A Delsarte–Yudin test of orthogonal simplices with 3, 5 and 5 vertices as a ground state of 1/(r² + 1) on S⁹

N = 13 classical particles lie on the unit sphere in ℝ¹⁰, and r is the chord between two. The energy E sums 1/(r² + 1) over all 78 pairs, and E₀ is its minimum. The candidate is the vertices of regular simplices of 3, 5 and 5 points, centred at 0 in mutually orthogonal subspaces.

Bounds are rounded outwards (lower ones down, upper ones up). Unlike other decimals, differences from a bound (also as percentages) use its printed value.

The simplices contain 3 pairs with inner product −1/2 and 20 pairs with inner product −1/4, and the other 55 pairs are orthogonal.

With t = x·y = 1 − r²/2, a pair has f(t) = 1/(3 − 2t). The zonal polynomials of S⁹ are P₁ = t, P₂ = (10t² − 1)/9, P₃ = (4t³ − t)/3, P₄ = (56t⁴ − 24t² + 1)/33, P₅ = (224t⁵ − 140t³ + 15t)/99, … Decimals are calculated from unrounded values, and then rounded.
t | partners n (mean) | f | P₂ | P₃ | P₄ | P₅
−1/2 | 6/13 | 1/4 | 1/6 | 0 | −1/22 | 1/33
−1/4 | 40/13 | 2/7 | −1/24 | 1/16 | −3/352 | −19/1056
0 | 110/13 | 1/3 | −1/9 | 0 | 1/33 | 0
So E/N = ½ Σ n f = 2083/1092. The candidate's structure factors S_k = 1 + Σ n P_k are S₁ = 0, S₂ = 1/117, S₃ = 31/26, S₄ = 2075/1716, S₅ = 1645/1716, so it's a 1-design. Any configuration's S_k are sums of squares, and for h = Σ c_k P_k,
2E/N = 13c₀ − h(1) + Σ n (f − h) + Σ_(k≥1) c_k S_k.
A bound needs h ≤ f and c₁, c₂, … ≥ 0.

Interpolating f at its own −1/2, −1/2, −1/4, −1/4, 0, 0 gives Newton coefficients 1/4, 1/8, 1/14, 2/49, 4/147, 8/441, and h = 137/392 + (2041/8232) P₁ + (423/2744) P₂ + (95/1176) P₃ + (11/343) P₄ + (11/1372) P₅. It proves E₀/N ≥ 1.83545, and misses the candidate by (c₂S₂ + c₃S₃ + c₄S₄ + c₅S₅)/2 ≈ 0.072.

In an ideal 2-design, the 12 partners would have Σt = −1, Σt² = 3/10. Radau quadrature puts them at −1 and the root of 110t + 7, that is at −1, −0.0636, with weights 0.25, 11.75. Let h touch f nearby. The divided differences of f at −1, −1/15, −1/15 are
order 0: 1/5, 15/47, 15/47
order 1: 6/47, 450/2209
order 2: 180/2209
Newton's products expand as
t + 1 = 1 + P₁
(t + 1)(t + 1/15) = 1/6 + (16/15) P₁ + (9/10) P₂
So h = 3769/11045 + (474/2209) P₁ + (162/2209) P₂. The slack f − h = (180/2209)(t + 1)(t + 1/15)²/(3/2 − t) is nonnegative on [−1, 1). Hence E₀/N ≥ (13c₀ − h(1))/2 = (13 × 3769/11045 − 6949/11045)/2, and
1.90348 ≤ E₀/N ≤ 1.90751.

These bounds differ by 0.00403, which is 2.1% of the 0.193 saved over random positions. Of the slack, 21.9% comes from t = −1/2, 44.9% from t = −1/4, 25.4% from t = 0 and 7.8% from S₂. The candidate is not a ground state: numerical descent reaches a verified E/N ≤ 1.907426, which is below the candidate's E/N by 8.3×10⁻⁵, or 2.1% of the gap. So 1.90348 ≤ E₀/N ≤ 1.907426.

Lower degrees give 1.894 (degree 1, contacts at −0.083).